Eight impenetrable particles of unequal masses

Point particles of masses 2, 1, 2, 4, 2, 4, 1 and 4 keep that order in a hard box of length 1. H = −Σ(1/mᵢ)∂ᵢ², and ψ vanishes at every contact, so this is a billiard in an 8-simplex. Bound its ground energy E, in units of π².

Bounds are rounded outwards (lower ones down, upper ones up). Percentages come from the printed bounds.

Equal masses m are free fermions with E = 204/m, and adding mass lowers E, so 51 ≤ E ≤ 204.

Let s₀, …, s₈ be the gaps. Their product φ is positive, and its local energy Hφ/φ, whose minimum is a lower bound (Barta), is 1/(s₀s₁) + 2/(s₁s₂) + 1/(s₂s₃) + 1/(2s₃s₄) + 1/(s₄s₅) + 1/(2s₅s₆) + 2/(s₆s₇) + 1/(2s₇s₈). Apply AM–GM with the weights (6, 7, 5, 3, 6, 3, 8, 5)/43. The resulting monomial is least at s = (6, 13, 12, 8, 9, 9, 11, 13, 5)/86, so π²E ≥ 8×43³/(5⁵·6⁶·7⁷·8¹⁶·9¹⁸·10⁵·11¹¹·12³⁰·13²⁶·20⁵)^(1/43), or E ≥ 61.07.

Dropping the kinetic energy of every (k + 1)-th particle turns it into a wall that may stand anywhere. A block between walls costs e/length², and by Hölder the blocks together cost at least (Σ∛e)³. Unequal blocks are triangles and tetrahedra, certified by finite elements. Their e and all cube roots are rounded down.

k | frozen particles | blocks' masses and e | cost
1 | 1, 3, 5, 7 | (1) 1; (4) 1/4; (4) 1/4; (4) 1/4 | (1 + 0.629 + 0.629 + 0.629)³ ≥ 24.06
1 | 2, 4, 6, 8 | (2) 1/2; (2) 1/2; (2) 1/2; (1) 1 | (0.793 + 0.793 + 0.793 + 1)³ ≥ 38.58
2 | 1, 4, 7 | (1, 2) 3.643; (2, 4) 1.821; (4) 1/4 | (1.538 + 1.221 + 0.629)³ ≥ 38.88
2 | 2, 5, 8 | (2) 1/2; (2, 4) 1.821; (4, 1) 2.812 | (0.793 + 1.221 + 1.411)³ ≥ 40.17
2 | 3, 6 | (2, 1) 3.643; (4, 2) 1.821; (1, 4) 2.812 | (1.538 + 1.221 + 1.411)³ ≥ 72.51
3 | 1, 5 | (1, 2, 4) 7.518; (4, 1, 4) 6.027 | (1.958 + 1.819)³ ≥ 53.88
3 | 2, 6 | (2) 1/2; (2, 4, 2) 5.861; (1, 4) 2.812 | (0.793 + 1.802 + 1.411)³ ≥ 64.28
3 | 3, 7 | (2, 1) 3.643; (4, 2, 4) 4.446; (4) 1/4 | (1.538 + 1.644 + 0.629)³ ≥ 55.34
3 | 4, 8 | (2, 1, 2) 8.892; (2, 4, 1) 7.895 | (2.071 + 1.991)³ ≥ 67.02

Each particle moves in k of its k + 1 rows, so E ≥ 24.06 + 38.58 ≥ 62.64, E ≥ (38.88 + 40.17 + 72.51)/2 ≥ 75.78 and E ≥ (53.88 + 64.28 + 55.34 + 67.02)/3 ≥ 80.17. From above, try Πsᵃ, with a power a for each gap.

gap | adjacent Σ1/m | a | Σ(1/m)/(2a − 1) | mean s
s₀ | 1/2 | 5/4 | 1/3 | 3.5/36.5 = 0.096
s₁ | 1/2 + 1 = 3/2 | 7/4 | 3/5 | 4.5/36.5 = 0.123
s₂ | 1 + 1/2 = 3/2 | 7/4 | 3/5 | 4.5/36.5 = 0.123
s₃ | 1/2 + 1/4 = 3/4 | 3/2 | 3/8 | 4/36.5 = 0.110
s₄ | 1/4 + 1/2 = 3/4 | 3/2 | 3/8 | 4/36.5 = 0.110
s₅ | 1/2 + 1/4 = 3/4 | 3/2 | 3/8 | 4/36.5 = 0.110
s₆ | 1/4 + 1 = 5/4 | 7/4 | 1/2 | 4.5/36.5 = 0.123
s₇ | 1 + 1/4 = 5/4 | 7/4 | 1/2 | 4.5/36.5 = 0.123
s₈ | 1/4 | 1 | 1/4 | 3/36.5 = 0.082

With Σ(2a + 1) = 36.5 and the fourth column's sum, Dirichlet's integral gives π²E ≤ 35.5×34.5×(469/120)/4. A polynomial factor improves on it:

degree | terms | E ≤ | excess over 80.17 | time
0 | 1 | 121.3 | 51% | 6 ms
1 | 9 | 119.9 | 50% | 7 ms
2 | 45 | 110.9 | 38% | 10 ms
3 | 165 | 108.5 | 35% | 50 ms

So 80.17 ≤ E ≤ 108.5, where the lower bound is that of k = 3. The last trial state has the mean gaps (0.093, 0.133, 0.133, 0.107, 0.106, 0.105, 0.124, 0.124, 0.075).